N–H stretches of oxamide with 2 quanta

In oxamide (SMILES NC(=O)C(N)=O), with the dihedral O–C–C–O near 180°, take 2 N–H bonds that share their N atom, namely those of one NH₂ group, and no other motion. With Δrᵢ a bond's extension and Morse parameters a = (2.11, 2.12) Å⁻¹, let xᵢ = aᵢΔrᵢ ∈ ℝ, pᵢ = −i∂/∂xᵢ and yᵢ = 1 − exp(−xᵢ). Masses, angles and B3LYP/def2-SVP force constants, rounded, give in cm⁻¹

H = 79.8p₁² + 80.6p₂² − 5.65p₁p₂ + 42300y₁² + 40900y₂² − 530y₁y₂.

With eigenvalues E₀ ≤ E₁ ≤ … counted by multiplicity, enclose the cluster E₃ to E₅, in which the bonds share 2 quanta. All claims are about this model, not about experiment.

Bounds, including derived ones and the highest Ritz value, are rounded outwards (lower ones down, upper ones up), and the fraction paid for each cross term is rounded up. Percentages come from the printed numbers.

Uncoupled, the Morse levels are 3674.529(v + ½) − 79.8(v + ½)² for bond 1 and 3631.275(v + ½) − 80.6(v + ½)² for bond 2. In products of those states the cluster's diagonal energies are 10481.8 for |20⟩; 10595.5 for |11⟩; 10390.5 for |02⟩. Moving one quantum gives elements such as ⟨20|H|11⟩ = −96.9 and ⟨11|H|02⟩ = −96.8; for harmonic bonds 1 and 2 with a single quantum it would be −2.825·22.77 − 265/22.77 = −76.0, where 22.77 is the geometric mean of √(42300/79.8) and √(40900/80.6). The eigenvalues of this block are the usual local-mode estimate, and are not bounds.

To count levels, pay for each cross term out of its two squares (2|ab| ≤ a² + b²). That leaves 0.964 of the pᵢ² terms and 0.993 of the yᵢ² terms, so H is at least a sum of Morse oscillators with levels 3595.131(v + ½) − 76.9272(v + ½)² for bond 1 and 3552.813(v + ½) − 77.6984(v + ½)² for bond 2. It gives E₃ ≥ 10174.7, which is 163 too low. But it has just 6 states with at most 2 quanta, and the lowest of the others, |03⟩, proves E₆ ≥ 13261.3.

That is 2585 above the highest Ritz value in those 6 products, 10676.02, so Temple's inequality, with that Ritz vector's variance, gives E₅ ≥ 10672.44. For the other levels it would divide by spacings inside the cluster. Lehmann's method needs only the outer gap: if (H − λ)(H − 13261.3) is negative on a j-dimensional space, then E_(6−j) > λ. The table gives the distance between Lehmann's and Ritz's bounds before rounding, for three levels and for the widest in the cluster, which is also given relative to the cluster's spread of 337.

quanta in the basis | functions | E₀ | E₃ | E₅ | widest | widest/spread | time
≤ 2 | 6 | 0.024 | 2.9 | 3.6 | 3.6 | 1.1% | 20 ms
≤ 4 | 15 | 0.00017 | 0.51 | 0.21 | 0.51 | 0.15% | 20 ms
≤ 6 | 28 | 2.8×10⁻⁶ | 0.0080 | 0.0034 | 0.0080 | 0.0024% | 20 ms
≤ 8 | 45 | 1.6×10⁻⁷ | 0.00020 | 0.00010 | 0.00020 | 5.9×10⁻⁵% | 30 ms

The best enclosures are 3612.17565 ≤ E₀ ≤ 3612.17566 and the following. The last column is the Ritz state's weight on products with all quanta in one bond, uncertified.

level | enclosure | block's eigenvalue | which is | weight
E₃ | [10337.9413, 10337.9416] | 10339.09 | too high | 0.81
E₄ | [10451.6480, 10451.6483] | 10452.96 | too high | 0.93
E₅ | [10674.4706, 10674.4708] | 10675.72 | too high | 0.26

The same calculation encloses the lower clusters. The lowest 2 levels of a cluster span [148.91, 148.92] with 1 quantum and [113.70, 113.71] with 2. So for these N–H bonds the span provably shrinks from 1 to 2 quanta.

Gaps and ratios use the printed bounds unless stated. Intermediate decimals and uncertified values are each rounded from full precision.